Ground state of a quantum graph with two independent loops and six Dirichlet ends

The wires are AB, AJ, BC, CD, CE, DF, DG, EH, FI, GH, GJ, AO, BO, EO, FO, HO, JO of length 1. On each, the Hamiltonian is −d²/dx². At an end marked O, ψ = 0. At the vertices A to J, ψ is continuous and its outgoing slopes add up to zero. Bound the lowest level λ₁.

Bounds are rounded outwards (lower ones down, upper ones up), and the tabulated energies are rounded up. Gaps come from the printed bounds.

The total length is 17, and cutting FI would isolate a part from O, so rearrangement onto an interval with one free end gives λ₁ ≥ π²/1156 ≥ 0.00853.

The torsion function w solves −w″ = 1. Its vertex values, named after the vertices, obey Σ(own − neighbour's)/ℓ = Σℓ/2, summed over a vertex's wires, of lengths ℓ:

6A − 2B − 2J = 3
−2A + 6B − 2C = 3
−2B + 6C − 2D − 2E = 3
−2C + 6D − 2F − 2G = 3
−2C + 6E − 2H = 3
−2D + 6F − 2I = 3
−2D + 6G − 2H − 2J = 3
−2E − 2G + 6H = 3
−2F + 2I = 1
−2A − 2G + 6J = 3

So (A, B, C, D, E, F, G, H, I, J) = (355, 399, 575, 638, 421, 497, 575, 421, 586, 399)/178.

wire | ℓ | w, with x from the first end | maximum | ∫w | ∫w²
AB | 1 | 355/178 + 133x/178 − x²/2 | 2.274 at x = 133/178 | 2.201 | 4.85
AJ | 1 | 355/178 + 133x/178 − x²/2 | 2.274 at x = 133/178 | 2.201 | 4.85
BC | 1 | 399/178 + 265x/178 − x²/2 | 3.230 at C | 2.819 | 8.03
CD | 1 | 575/178 + 76x/89 − x²/2 | 3.595 at x = 76/89 | 3.491 | 12.20
CE | 1 | 575/178 − 65x/178 − x²/2 | 3.230 at C | 2.881 | 8.36
DF | 1 | 319/89 − 26x/89 − x²/2 | 3.584 at D | 3.272 | 10.76
DG | 1 | 319/89 + 13x/89 − x²/2 | 3.595 at x = 13/89 | 3.491 | 12.20
EH | 1 | 421/178 + x/2 − x²/2 | 2.490 at x = 1/2 | 2.449 | 6.00
FI | 1 | 497/178 + x − x²/2 | 3.292 at I | 3.125 | 9.79
GH | 1 | 575/178 − 65x/178 − x²/2 | 3.230 at G | 2.881 | 8.36
GJ | 1 | 575/178 − 87x/178 − x²/2 | 3.230 at G | 2.819 | 8.03
AO | 1 | 355/178 − 133x/89 − x²/2 | 1.994 at A | 1.081 | 1.50
BO | 1 | 399/178 − 155x/89 − x²/2 | 2.242 at B | 1.204 | 1.87
EO | 1 | 421/178 − 166x/89 − x²/2 | 2.365 at E | 1.266 | 2.07
FO | 1 | 497/178 − 204x/89 − x²/2 | 2.792 at F | 1.479 | 2.84
HO | 1 | 421/178 − 166x/89 − x²/2 | 2.365 at H | 1.266 | 2.07
JO | 1 | 399/178 − 155x/89 − x²/2 | 2.242 at J | 1.204 | 1.87

For a positive function, the least value of −w″/w is a lower bound (Barta), so λ₁ ≥ 1/max w ≥ 0.2781. As a trial state, w gives λ₁ ≤ ∫w/∫w² ≈ 39.130/105.65, at most 0.3704.

Grounding one more vertex (ψ = 0 there) gives a lowest level of at most λ₂. The new torsion function peaks at 3.196 for A, 2.998 for B, 2.445 for C, 13/8 for D, 2.910 for E, 2.578 for F, 2.445 for G, 2.910 for H, 3.054 for I and 2.998 for J. With D grounded it has A = 3/2, B = 3/2, C = 3/2, E = 3/2, F = 1, G = 3/2, H = 3/2, I = 3/2, J = 3/2 and peaks on AB, on AJ, on BC, on CE, on EH, on GH and on GJ, so Barta gives λ₂ ≥ 0.615.

The energy of w is 39.130/105.65 ≈ 0.37037, and its variance is 17/105.65 − 0.37037² ≈ 0.02373. Temple's bound is 0.37037 − 0.02373/(0.615 − 0.37037), so λ₁ ≥ 0.2733, no better than Barta's 0.2781. Each further step solves −v″ = w and replaces w by v. The table gives its energy and variance, and Temple's bound both with λ₂ ≥ 0.615 and with λ₂ ≥ 0.829, which an exact count of levels proves.

step | upper | variance | lower, with 0.615 | with 0.829 | smaller gap/upper | time so far
1 | 0.3704 | 0.02373 | 0.2733 | 0.3186 | 14% | <1 ms
2 | 0.36334 | 0.00049 | 0.3613 | 0.3622 | 0.31% | 3 ms
3 | 0.3627282 | 6.0×10⁻⁵ | 0.36249 | 0.36259 | 0.038% | 5 ms
4 | 0.362635 | 9.9×10⁻⁶ | 0.362595 | 0.362613 | 0.0061% | 8 ms